Heat-bath dynamics of a lattice gas with excluded distances

Each site of an infinite chain is empty (0) or holds a particle (1). There may be no pair of particles at distance 3. A configuration's weight has a factor 1/3 for each particle and 1/2 for each pair of particles at distance 2. At rate 1 each site is redrawn given all the others. Bound the generator's gap Δ in equilibrium.

All bounds are rounded outwards (lower ones down, upper ones up). The percentage width comes from the printed bounds, as does the percentage after “at least”, which is rounded down.

Minus the generator is H = Σhᵢ, with projectors hᵢ = 1 − (conditional average over site i). In each context, with a dot for that site, the odds of 0:1 are
3:1 in 000·000 000·100 001·000 001·100
6:1 in 000·010 000·110 010·000 011·000
12:1 in 010·010
Elsewhere its value is forced.
The moves connect all fillings of 4 or more sites, so only constants are invariant.

Path coupling gives Δ ≥ κ if a one-site difference between two copies always heals faster, by κ, than it spreads. It spreads to a neighbour at the difference of that neighbour's two flip rates. The worst contexts, one for each net rate:
context | healing rate | spreading rates at offsets −3,−2,−1,1,2,3 | net
000000·000001 | 1 | 1/4, 3/28, 0, 0, 3/28, 0 | 15/28
000000·000010 | 1 | 1/4, 3/28, 0, 0, 0, 1/7 | 1/2
001000·000100 | 1 | 1/4, 6/91, 0, 0, 6/91, 1/4 | 67/182
000000·000100 | 1 | 1/4, 3/28, 0, 0, 6/91, 1/4 | 17/52
000000·000000 | 1 | 1/4, 3/28, 0, 0, 3/28, 1/4 | 2/7
So Δ ≥ 2/7.

H² is H plus anticommutators, and only nearby ones can be negative. They obey {hᵢ,hⱼ} ≥ −c(hᵢ + hⱼ), with c the largest canonical correlation below 1 between the two sites, given the rest. The leading cases at each distance, one for each nonzero value:
context | joint weights | c²
000·0·000 | [[18,6], [6,1]] | 18²/(24·7·24·7) = 9/784
000·0·010 | [[36,6], [12,1]] | 36²/(42·13·48·7) = 9/1274
010·0·010 | [[72,12], [12,1]] | 72²/(84·13·84·13) = 36/8281
000·00·000 | [[3,1], [1,0]] | 1²/(4·1·4·1) = 1/16
000·00·010 | [[6,1], [2,0]] | 2²/(7·2·8·1) = 1/28
000·10·010 | [[12,1], [4,0]] | 4²/(13·4·16·1) = 1/52
000·11·000 | [[6,1], [1,0]] | 1²/(7·1·7·1) = 1/49
So c ≤ 0, 3/28 and 1/4 at distances 1, 2 and 3: H² ≥ (1 − 2Σc)H gives Δ ≥ 2/7.

The transfer matrix on 000, 001, 010, 011, 100, 101, 110, 111 is [[6,2,0,0,0,0,0,0], [0,0,6,2,0,0,0,0], [0,0,0,0,6,1,0,0], [0,0,0,0,0,0,6,1], [6,0,0,0,0,0,0,0], [0,0,6,0,0,0,0,0], [0,0,0,0,6,0,0,0], [0,0,0,0,0,0,6,0]]/6. From 324x⁸ − 324x⁷ − 54x⁶ + 54x⁵ − 108x⁴ − 36x³ − 6x² + 6x + 1 = 0 its top eigenvalue is 1.246, with left vector (1, 0.2676, 0.2407, 0.07162, 0.2456, 0.03221, 0.06519, 0.009583) and right (1, 0.7368, 0.7221, 0.5867, 0.8028, 0.5797, 0.6445, 0.5175). Unrounded, these give P(0000) = 0.479, P(0001) = 0.118, P(0010) = 0.0926, P(0011) = 0.0251, P(0100) = 0.0926, P(0101) = 0.0111, P(0110) = 0.0221, P(0111) = 0.00296, P(1000) = 0.118, P(1010) = 0.0111, P(1100) = 0.0251, P(1110) = 0.00296, which add up to 1 before rounding.

Upper bounds. A test function Σₓe^(ikx)uₓ gives Δ ≤ f/S, its Dirichlet form over its variance, per site. Below, [w] is 1 where the string w occurs and 0 elsewhere. For u = [0] at k = π/3, f sums probability × rate × |change|² over one direction of each move that contributes: (1→0)11 0.00296 × 6/7 × 1; 0(1→0)10 0.0221 × 3/4 × 1; 00(1→0)00 0.0826 × 3/4 × 1; 00(1→0)01 0.00995 × 6/7 × 1; 10(1→0)00 0.00995 × 6/7 × 1; 10(1→0)01 0.00120 × 12/13 × 1; 1(1→0)1 0.00296 × 3/4 × 1; 01(1→0)0 0.0221 × 3/4 × 1; 11(1→0) 0.00296 × 6/7 × 1. S is the Fourier sum of the covariances at all distances, and both come from unrounded values. The best few distinct bounds from each length of string, with k the best multiple of π/2 or π/3 for each u:
u | mean | covariance at distance 0, 1, … | k | S | f | Δ ≤
[0] | 0.843 | 0.132, 0.00344, −0.0105 | π/3 | 0.2117 | 0.1206 | 0.570
[00] | 0.714 | 0.204, 0.0864, −0.0313 | π/3 | 0.4593 | 0.2786 | 0.607
[01] | 0.129 | 0.112, −0.0166, −0.00545 | π/3 | 0.1407 | 0.1015 | 0.722
[000] | 0.597 | 0.241, 0.123, 0.0285 | π/3 | 0.4876 | 0.3384 | 0.695
[001] | 0.118 | 0.104, −0.0138, −0.0138 | π/3 | 0.139 | 0.108 | 0.777
[0001] | 0.118 | 0.104, −0.0138, −0.0138, −0.0138 | π/3 | 0.139 | 0.108 | 0.777
Optimizing u on 4, 5, 6, 7, 9 sites (4, 6, 9, 18, 50 parameters, 0.1 s) gives Δ ≤ 0.5597, 0.5597, 0.5584, 0.5553, 0.5553 at k = 17π/48.

Lower bounds. Let εₘ be the least nonzero level of m consecutive terms with the worst fixed boundary. Terms more than 3 apart commute, so their products are ≥ 0, and ‖h‖ ≤ 1. Squaring the block and adding its translates, as Knabe did, then gives Δ ≥ (mεₘ − 3²)/(m − 3), which no length below makes positive. A semidefinite program also finds a γ for which H² − γH splits into positive m-term pieces and positive distant products, so Δ ≥ γ.
m | largest matrix | εₘ ≥ | that boundary | unknowns in the program | γ | seconds
4 | 12 | 0.7379 | 000…000 | 109 | 0.467 | 0.3
5 | 18 | 0.7231 | 000…000 | 341 | 0.470 | 0.4
6 | 27 | 0.6880 | 000…000 | 974 | 0.489 | 0.9
7 | 45 | 0.6563 | 000…000 | 2660 | 0.5495 | 6
8 | 75 | 0.6555 | 000…000 | 7198 | 0.5501 | 83
9 | 125 | 0.6340 | 000…000 | – | not run | 0.1

So 0.5501 ≤ Δ ≤ 0.5553, a width of 0.94% of the upper bound. The level ε₉ exceeds Δ by at least 14%.